Quantum bond vibrations in planar [10]annulene, C₁₀H₁₀

In a Su–Schrieffer–Heeger model without Coulomb terms, 10 π electrons in all, each of spin ½, move on 10 carbon atoms, bonded along 1–2–3–4–5–6–7–8–9–10–1. The one-electron matrix h has −t on each of the 10 bonds, and each t is the coordinate of its own untruncated oscillator, with the potential (t − 1)²/κ and the quantum ω. In units of an unstrained bond's hopping, κ = 0.5 and ω = 0.1. Enclose the ground energy E, counted from the free oscillators' zero-point energy.

Bounds are rounded outwards (lower ones down, upper ones up), and both terms of a bond's energy are rounded so as to lower it. The tables' gaps come from the printed numbers.

At t = 1, det(x + h) = (x − 2)(x + 2)(x² − x − 1)²(x² + x − 1)². The occupied Hückel levels are −2.000, −1.618, −1.618, −0.618, −0.618, which give −12.944. A Lewis structure that doubles 1–10, 2–3, 4–5, 6–7, 8–9, at t = 1.5, gives E ≤ −5·2.5 = −12.5.

At any geometry the electrons' energy is at least −tr|X|, with X = h − μ, and tr|X| ≤ tr(A + XA⁻¹X)/2 for every matrix A > 0. That is quadratic in the t's, so H lies above a set of softened harmonic oscillators. For μ = 0 and a diagonal A, each atom adds −A/2. A bond gains −ct², with c the mean of 1/A on its two atoms, and its ground energy is −c/(1 − κc) + (ω/2)(√(1 − κc) − 1).
A = 1.9, as in McClelland's bound, gives E ≥ −10·0.95 − 10(0.7143 + 0.0071) = −16.714.

From above, relaxing the bonds to t = 1 + κp, with p the bond order, moves the levels to −2.65, −2.14, −2.14, −0.82, −0.82, at an elastic cost of 2.094. From the unrounded levels, that determinant gives E ≤ −15.038, and mixing in states with one phonon and one electron–hole pair gives E ≤ −15.064 (20 ms). The unrounded levels' HOMO–LUMO gap goes from 1.236 to 1.636. The tables give upper minus lower bound relative to the upper bound's gain over Hückel, here 2.120. The choice A = |X|, with μ at the Fermi level, makes the inequality exact at one geometry. At the relaxed one its diagonal is 1.71, 1.71, 1.71, 1.71, 1.71, 1.71, 1.71, 1.71, 1.71, 1.71. The first row is worked above, and each later bound is a separate certificate with a full matrix A.
A | E ≥ | gap
a number | −16.714 | 78%
|X| with every t ≈ 1.32 | −15.145 | 3.8%
|X| at the relaxed geometry | −15.145 | 3.8%
optimized (4 ms) | −15.144 | 3.8%

At the relaxed geometry the comparison potential touches the true one and is convex, so for classical nuclei that geometry is the global minimum (to 10⁻⁶ in energy). The optimized A leaves frequencies of 0.71, 0.73, 0.73, 0.77, 0.77, 0.82, 0.82, 0.86, 0.86, 0.87 times ω. Against the determinant it loses 0.106, 0.87% of that in the potential's minimum and 99.13% in zero-point energy, while the phonon admixture gains 0.026. Uncertified:
bonds | Hückel p | relaxed t | mean t in the lower bound
1–2, 1–10, 2–3, 3–4, 4–5, 5–6, 6–7, 7–8 and 2 more | 0.65 | 1.32 | 1.32

one change | range of relaxed t | E ≥, relaxed A | E ≥, optimized A | E ≤ | gap
ω = 0.03 | as above | −15.071 | −15.071 | −15.046 | 1.2%
ω = 0.3 | as above | −15.357 | −15.349 | −15.110 | 11%
ω = 0.5 | as above | −15.569 | −15.548 | −15.148 | 18%
ω = 1 | as above | −16.099 | −16.022 | −15.223 | 35%
κ = 0.1 | 1.06 | −13.388 | −13.388 | −13.369 | 4.5%
κ = 0.2 | 1.13 | −13.829 | −13.829 | −13.794 | 4.1%
κ = 0.3 | 1.19 | −14.269 | −14.268 | −14.218 | 3.9%
κ = 1.2 | 1.78 | −18.195 | −18.190 | −18.018 | 3.4%
κ = 1.5 | 1.81 to 2.12 | unstable | −19.494 | −19.280 | 3.4%